Five strictly correlated electrons in a row of three model atoms

On a continuous line, the density ρ is a sum of normalized peaks, with weights 2 for exp(−2|x|), 2 for exp(−3|x − 3|) and 1 for exp(−1.5|x − 6|). Pairs at distance d repel with w = exp(−d/4). V is the least mean repulsion of any plan, a joint distribution of the five positions with density ρ.

Bounds on the repulsion are rounded outwards (lower ones down, upper ones up), but the terms of a sum to the nearest. Gaps come from the printed numbers.

Let N(x) be the mean number to the left of x. For falling, convex w, Seidl's plan is optimal (Colombo, De Pascale and Di Marino): draw t uniformly from (0, 1), and put the electrons where N(x) = t, t + 1, t + 2, t + 3 and t + 4. It keeps the count in every interval as steady as whole numbers allow. Here the electrons' territories meet at x = 0.00, 1.79, 3.00 and 4.16.

To bound its energy, cut t into K equal slices. Since w is convex, a pair's mean repulsion in a slice is at least w at its mean distance (Jensen), and at most the chord of w there, drawn across all distances that the positions' ranges allow (w at the least, if they are unbounded). For K = 5, with the chords from unrounded positions:
t | ranges of the positions | mean positions | repulsion ≥ | ≤
0 to 0.2 | −∞ to −0.80, 0.00 to 0.11, 1.79 to 2.47, 3.00 to 3.07, 4.16 to 5.39 | −1.305, 0.054, 2.221, 3.034, 4.879 | 0.7119 + 0.4142 + 0.3380 + 0.2131 + 0.5817 + 0.4747 + 0.2993 + 0.8161 + 0.5145 + 0.6305 ≥ 4.994 | 5.367
0.2 to 0.4 | −0.80 to −0.46, 0.11 to 0.26, 2.47 to 2.70, 3.07 to 3.17, 5.39 to 5.85 | −0.6116, 0.1798, 2.5955, 3.1178, 5.6477 | 0.8205 + 0.4485 + 0.3936 + 0.2091 + 0.5467 + 0.4797 + 0.2549 + 0.8776 + 0.4662 + 0.5313 ≥ 5.028 | 5.038
0.4 to 0.6 | −0.46 to −0.26, 0.26 to 0.46, 2.70 to 2.83, 3.17 to 3.30, 5.85 to 6.15 | −0.35, 0.35, 2.77, 3.23, 6.00 | 0.83946 + 0.45841 + 0.40861 + 0.20444 + 0.54607 + 0.48675 + 0.24353 + 0.89137 + 0.44597 + 0.50032 ≥ 5.024 | 5.031
0.6 to 0.8 | −0.26 to −0.11, 0.46 to 0.80, 2.83 to 2.92, 3.30 to 3.52, 6.15 to 6.61 | −0.18, 0.61, 2.88, 3.40, 6.35 | 0.8208 + 0.4653 + 0.4086 + 0.1954 + 0.5669 + 0.4978 + 0.2381 + 0.8781 + 0.4200 + 0.4783 ≥ 4.969 | 4.979
0.8 to 1 | −0.11 to 0.00, 0.80 to 1.79, 2.92 to 3.00, 3.52 to 4.16, 6.61 to ∞ | −0.05, 1.19, 2.96, 3.76, 7.28 | 0.7334 + 0.4712 + 0.3858 + 0.1600 + 0.6424 + 0.5260 + 0.2182 + 0.8187 + 0.3396 + 0.4148 ≥ 4.710 | 5.044

Averaging over the slices, with the last upper bound standing for V in gap/V:
K | V ≥ | V ≤ | gap/V | time
1 | 4.92 | 6.79 | 38% | 0.01 s
2 | 4.93 | 5.45 | 11% | 0.02 s
5 | 4.9450 | 5.0918 | 3.0% | 0.04 s
20 | 4.9499 | 4.9730 | 0.47% | 0.1 s
100 | 4.9509 | 4.9542 | 0.067% | 0.7 s
500 | 4.95110 | 4.95160 | 0.010% | 3 s

The dual certificate is the Kantorovich potential u, whose slope at x is the leftward force from the other electrons when one is at x. With u(−∞) = 0, uncertified and from unrounded positions:
x | ρ | N(x) | the others | u′ | u
−2 | 0.037 | 0.018 | 0.0, 1.9, 3.0, 4.3 | 0.37 | 1.49
−1 | 0.27 | 0.135 | 0.1, 2.4, 3.0, 5.1 | 0.44 | 1.90
0 | 2.0 | 1.000 | −4.3, 1.8, 3.0, 4.2 | 0.28 | 2.36
1 | 0.28 | 1.867 | −0.1, 3.0, 3.6, 6.9 | 0.15 | 2.49
2 | 0.19 | 2.033 | −1.7, 0.0, 3.0, 4.4 | 0.08 | 2.65
3 | 3.0 | 3.003 | −2.9, 0.0, 1.8, 4.2 | −0.18 | 2.73
4 | 0.19 | 3.975 | 0.0, 1.6, 3.0, 8.0 | −0.33 | 2.41
5 | 0.17 | 4.109 | −1.1, 0.1, 2.3, 3.0 | −0.41 | 1.99
6 | 0.75 | 4.500 | −0.3, 0.3, 2.8, 3.2 | −0.35 | 1.61
7 | 0.17 | 4.888 | −0.1, 1.1, 3.0, 3.7 | −0.30 | 1.29
8 | 0.037 | 4.975 | 0.0, 1.6, 3.0, 4.0 | −0.25 | 1.01

Moving the peaks, with their shapes fixed (K = 200):
centres | V ≥ | V ≤
0, 1.5, 3 | 6.6606 | 6.6626
0, 2.25, 4.5 | 5.7265 | 5.7282
0, 4.5, 9 | 3.8219 | 3.8231
0, 6, 12 | 3.0914 | 3.0927